How low can the lattice energy of rigid-ion Rb₂MnF₄ be, over all crystal structures?

Ions are modelled as classical hard spheres with central point charges: Rb⁺ of radius 1.5 Å, Mn²⁺ of radius 0.85 Å and F⁻ of radius 1.35 Å. Two ions that don't overlap have the energy Z_i Z_j/r, with r in Å, so the unit is e²/(4πε₀ Å), about 14.4 eV. The radii only define a model, which needn't reproduce a real compound. Bound E₀, the infimum of the Ewald energy per formula unit over all periodic arrangements with the composition Rb₂MnF₄, at any density and with any cell.

Bounds are rounded outwards (lower ones down, upper ones up), and the separate crystals' energies up. Gaps come from the printed bounds, as does the final percentage saved, which is rounded up.

Onsager spreads each charge over its ion's surface. By Newton's theorem no pair energy changes, and the total with the self-energies Z²/(2R) is a nonnegative field energy. So E₀ ≥ −(2/1.5 + 4/0.85 + 4/1.35)/2 ≈ −(1.3333 + 4.7059 + 2.963)/2 ≥ −4.51. Shells of like sign may overlap, since that only lowers their repulsion. So the cations' shells can grow by δ if the anions' shrink by δ. The best δ solves 2/(1.5 + δ)² + 4/(0.85 + δ)² = 4/(1.35 − δ)², and δ = 0.3 gives E₀ ≥ −(2/1.8 + 4/1.15 + 4/1.05)/2 ≈ −(1.1111 + 3.4783 + 3.8095)/2 ≥ −4.200.

The contact distances are Rb–Rb 3, Rb–Mn 2.35, Rb–F 2.85, Mn–Mn 1.7, Mn–F 2.2, F–F 2.7, and the radius ratios are 1.11 and 0.63. Each structure type (or its antitype) below has its free parameters tuned within a range and is shrunk until ions touch. Only the nearest shells are listed.
type | F around Rb | F around Mn | touching, to 0.5% | volume (Å³) | E, at most
K₂NiF₄ (c/a = 3.13) | 5 at 2.85–2.86, 4 at 3.13 | 6 at 2.20, 16 at 4.92 | Rb–F, Mn–F | 133 | −3.414
spinel | 6 at 2.85, 6 at 4.70 | 4 at 2.21, 12 at 4.53 | Rb–F, Mn–F | 166 | −3.242
The first is I4/mmm with a = 4.400 and c/a = 3.129, Rb at (0, 0, 0.367), Mn at (0, 0, 0), F at (0, 1/2, 0) and (0, 0, 0.16). Separate crystals, 2 RbF (CsCl type, −0.6184 each) + MnF₂ (rutile type, −2.1866), give −3.423, which is lower.
The K₂NiF₄ type lies 0.786 above the better smearing bound. No shells overlap in it, so all of that is field energy.

More generally, replace each pair energy by a smooth h_ij(r) that is no larger beyond contact. If the matrix of Fourier transforms ĥ_ij(k) is positive semidefinite, the sum of h over all pairs and self-pairs is a sum of squares over k, so E₀ ≥ −[2h_RbRb(0) + h_MnMn(0) + 4h_FF(0)]/2. A semidefinite program takes h_ij as a Gaussian-smoothed pair energy plus a polynomial in r² times a Gaussian, and interval arithmetic verifies it. Its dual is the relaxed optimum, a set of neighbour shells (uncertified, and counted only above 0.02 neighbours) that no crystal need have. Gaps are relative to the best lattice energy found.
method | F touching Rb | F touching Mn | h_RbRb(0), h_MnMn(0), h_FF(0) | lower bound | gap | seconds (per Gaussian width)
ionic radii | – | – | 0.667, 4.706, 0.741 | −4.51 | 32% | –
shifted radii | – | – | 0.5556, 3.4783, 0.9524 | −4.200 | 23% | –
degree 3 | 8.37 | 14 | 0.542, 3.074, 0.891 | −3.861 | 13% | 0.4
degree 7 | 4.88 | 13.5 | 0.508, 3.133, 0.845 | −3.765 | 10% | 0.6
degree 15 | 4.83 | 13.3 | 0.5056, 3.1230, 0.8438 | −3.755 | 9.7% | 1.1
degree 23 | 4.83 | 13.3 | 0.5056, 3.1229, 0.8437 | −3.755 | 9.7% | 2.4
So −3.755 ≤ E₀ ≤ −3.423.

nearest shells | relaxed optimum | K₂NiF₄ type
Rb around Rb | 7.56 at 7.03, 5.99 at 9.05 | 1 at 3.66, 4 at 4.40
Mn around Rb | 3.72 at 3.73, 2.89 at 5.06 | 4 at 3.61, 1 at 5.05
F around Rb | 4.83 at 2.85, 12.8 at 5.01 | 5 at 2.85–2.86, 4 at 3.13
Mn around Mn | 8.71 at 2.97, 8.84 at 4.30 | 4 at 4.40, 4 at 6.22
F around Mn | 13.3 at 2.20, 38.4 at 4.26 | 6 at 2.20, 16 at 4.92
F around F | 9.64 at 2.75, 15.3 at 4.15 | 6 at 3.11, 2 at 3.98
Without the hard cores between like charges, the gap grows by less than a hundredth of itself.

So forming Rb₂MnF₄ from the separate crystals above can save at most 9.7% of their lattice energy.